Classical Heisenberg spins on the Shastry–Sutherland lattice, with J₁, J₂ and J₅

The infinite Shastry–Sutherland lattice has sites (1,−2), (−2,−1), (2,1), (−1,2), repeated with periods (6,0) and (0,6), with metric R² = x² + y². Each site has a classical unit vector S in three dimensions, and H = Σ J Sᵢ·Sⱼ, counting each pair once, with couplings labelled by symmetry class.

class | R² | example | pairs per site
1 | 8 | (4,−1) to (2,1) | 1/2
2 | 10 | (2,1) to (−1,2) | 2
5 | 34 | (1,−2) to (−4,1) | 2

Bound the ground-state energy per site, E₀, for (J₁, J₂, J₅) = (−12, −3, 11), (12, 6, 1), (−6, −6, 5) and (12, −8, 5).

Decimal bounds are rounded outwards (lower ones down, upper ones up). Gaps come from the printed bounds.

The Luttinger–Tisza method relaxes |S| = 1 on every site to ⟨|S|²⟩ = 1 on average. The energy is then a quadratic form in Fourier modes, so E₀ ≥ min λ(k), where λ is the lowest eigenvalue of Λ = ½ Σ J e^(ik·r), summed over the separations r from one sublattice to another. Here k·r = ux + vy, and the sublattices are those of (2,1), (1,−2), (−1,2) and (−2,−1). The nonzero upper entries are
Λ₁₂ = Λ₃₄ = (1/2)J₂(e^(i(−u+3v)) + e^(i(−u−3v))) + (1/2)J₅(e^(i(5u+3v)) + e^(i(5u−3v)))
Λ₁₃ = Λ₂₄ = (1/2)J₂(e^(i(3u+v)) + e^(i(−3u+v))) + (1/2)J₅(e^(i(3u−5v)) + e^(i(−3u−5v)))
Λ₁₄ = (1/2)J₁ e^(i(2u−2v))
Λ₂₃ = (1/2)J₁ e^(i(−2u−2v))

Symmetric points of the zone, with some exact eigenvalues, are:
k₁ = (0°, 0°): (J₁ − 4J₂ − 4J₅)/2, −J₁/2 (×2), (J₁ + 4J₂ + 4J₅)/2
k₂ = (30°, 0°)
k₃ = (30°, 30°): −J₁/2 (×2), J₁/2 (×2)

For (−12, −3, 11), in terms of each class's mean C = ⟨Sᵢ·Sⱼ⟩, the energy per site is E = −6C₁ − 6C₂ + 22C₅ ≥ −34. A squared sum of the spins a, b, c, … of a cluster is never negative, and averaging it over the cluster's symmetry images constrains these means. Brackets give the classes of its pairs. Elaborate squares can do better than simple ones, but are listed only where they match the best bound from λ.
On the 4-site cluster a (4,−1), b (2,1), c (−1,2), d (1,4) [ab, cd in class 1; bc, bd in 2; ac, ad in 5], ⟨|3a − b + c + d|²⟩ = 12 − 4C₁ − 4C₂ + 12C₅, so L₁ = 3 − C₁ − C₂ + 3C₅ ≥ 0. So E + 22 = 6L₁ + 4(1 + C₅) ≥ 0.
In floating point, λ = −22, −15.2315, −6 at the symmetric points. The least found is −22, at k₁.
Collinear spins at azimuth k·r + φ on the site at r (one φ for each sublattice), with k = (0°, 0°), φ = (0°, 180°, 180°, 0°), all at polar angle 90° (as whenever none is given), have C = (1, −1, −1) and E = −22. So E₀ = −22. Relative to the size of the upper bound, the gaps were 55% (bonds) and 0 (squares). The lower bound used only ⟨|S|²⟩ = 1, so it holds for every mode. The uniform mode has eigenvalue 10, so at magnetization M, E ≥ −22 + 32M², and a field h ≥ 64, which adds −hM, saturates the spins.

For (12, 6, 1), E = 6C₁ + 12C₂ + 2C₅ ≥ −20.
On the triangle a (2,1), b (−1,2), c (1,4) [bc in 1; ab, ac in 2], L₂ = ⟨|a + b + c|²⟩ = 3 + 2C₁ + 4C₂ ≥ 0.
On the sites of L₂, ⟨|2a + b + c|²⟩ = 6 + 2C₁ + 8C₂, so L₃ = 3 + C₁ + 4C₂ ≥ 0.
On the sites of L₁, ⟨|a + b + c + d|²⟩ = 4 + 4C₁ + 4C₂ + 4C₅, so L₄ = 1 + C₁ + C₂ + C₅ ≥ 0. So E + 19/2 = (3/2)L₂ + L₃ + 2L₄ ≥ 0.
Here λ = −8, −7.8102, −6 at the symmetric points. The least found is −8.6416, at k = (11.7°, 6.8°). A grid of N steps along each reciprocal period misses at most B(2π/N)²/8, where B sums bounds on Λ's second derivatives in those phases. With B = 59/9, the grids N = 8, 64, 8192 (refined only where needed, in interval arithmetic) have the least λ = −8.6380, −8.6416, −8.64156, and so prove E₀ ≥ −9.15, −8.6495, −8.6416, in 4 s.
Coplanar spins with k = (0°, −14.1°), φ = (0°, 180°, −104.5°, 75.5°) have C = (−0.23684, −0.60916, 0.04470) and E ≤ −8.6415. So −8.6416 ≤ E₀ ≤ −8.6415. The gaps were 131% (bonds), 9.9% (squares) and 0.0012% (Luttinger–Tisza, all from the grid and rounding).

For (−6, −6, 5), E = −3C₁ − 12C₂ + 10C₅ ≥ −25.
On (4,−1), (2,1), (−1,2) [ab in 1; bc in 2; ac in 5], L₅ = ⟨|a − b + c|²⟩ = 3 − 2C₁ − 2C₂ + 2C₅ ≥ 0.
On the sites of L₁, L₆ = ⟨|a − 2b + c + d|²⟩ = 7 − 2C₁ − 8C₂ + 4C₅ ≥ 0.
On the sites of L₁, ⟨|a − b + c + d|²⟩ = 4 − 4C₂ + 4C₅, so L₇ = 1 − C₂ + C₅ ≥ 0. So E + 25/2 = L₅ + (1/2)L₆ + 6L₇ ≥ 0.
Here λ = −5, −11.4018, −3 at the symmetric points. The least found is −11.4775, at k = (14.9°, 14.8°). With B = 121/9, the grids N = 8, 64, 8192 have the least λ = −11.4764, −11.4773, −11.47747, and so prove E₀ ≥ −12.6, −11.494, −11.4775, in 6 s.
Coplanar spins with k = (0°, −27.7°), φ = (0°, 0°, 18.6°, 18.6°) have C = (0.2756, 0.5538, −0.4005) and E ≤ −11.4774. So −11.4775 ≤ E₀ ≤ −11.4774. The gaps were 118% (bonds), 8.9% (squares) and 0.00087% (Luttinger–Tisza, all from the grid and rounding).

For (12, −8, 5), E = 6C₁ − 16C₂ + 10C₅ ≥ −32.
On the sites of L₂, L₈ = ⟨|b + c − a|²⟩ = 3 + 2C₁ − 4C₂ ≥ 0.
On (4,−1), (−1,2), (1,4) [bc in 1; ab, ac in 5], L₉ = ⟨|a + b + c|²⟩ = 3 + 2C₁ + 4C₅ ≥ 0. So E + 16 = 7L₇ + (9/4)L₈ + (3/4)L₉ ≥ 0.
Here λ = −6, −14.3178, −6 at the symmetric points. The least found is −14.4500, at k = (26.7°, 1.7°). With B = 137/9, the grids N = 8, 64, 8192 have the least λ = −14.4471, −14.4499, −14.4500, and so prove E₀ ≥ −15.7, −14.469, −14.4501, in 6 s.
Coplanar spins with k = (0°, 32.9°), φ = (0°, 180°, −0.9°, 179.1°) have C = (−0.39555, 0.49965, −0.40822) and E ≤ −14.4499. So −14.4501 ≤ E₀ ≤ −14.4499. The gaps were 121% (bonds), 11% (squares) and 0.0014% (Luttinger–Tisza, all from the grid and rounding).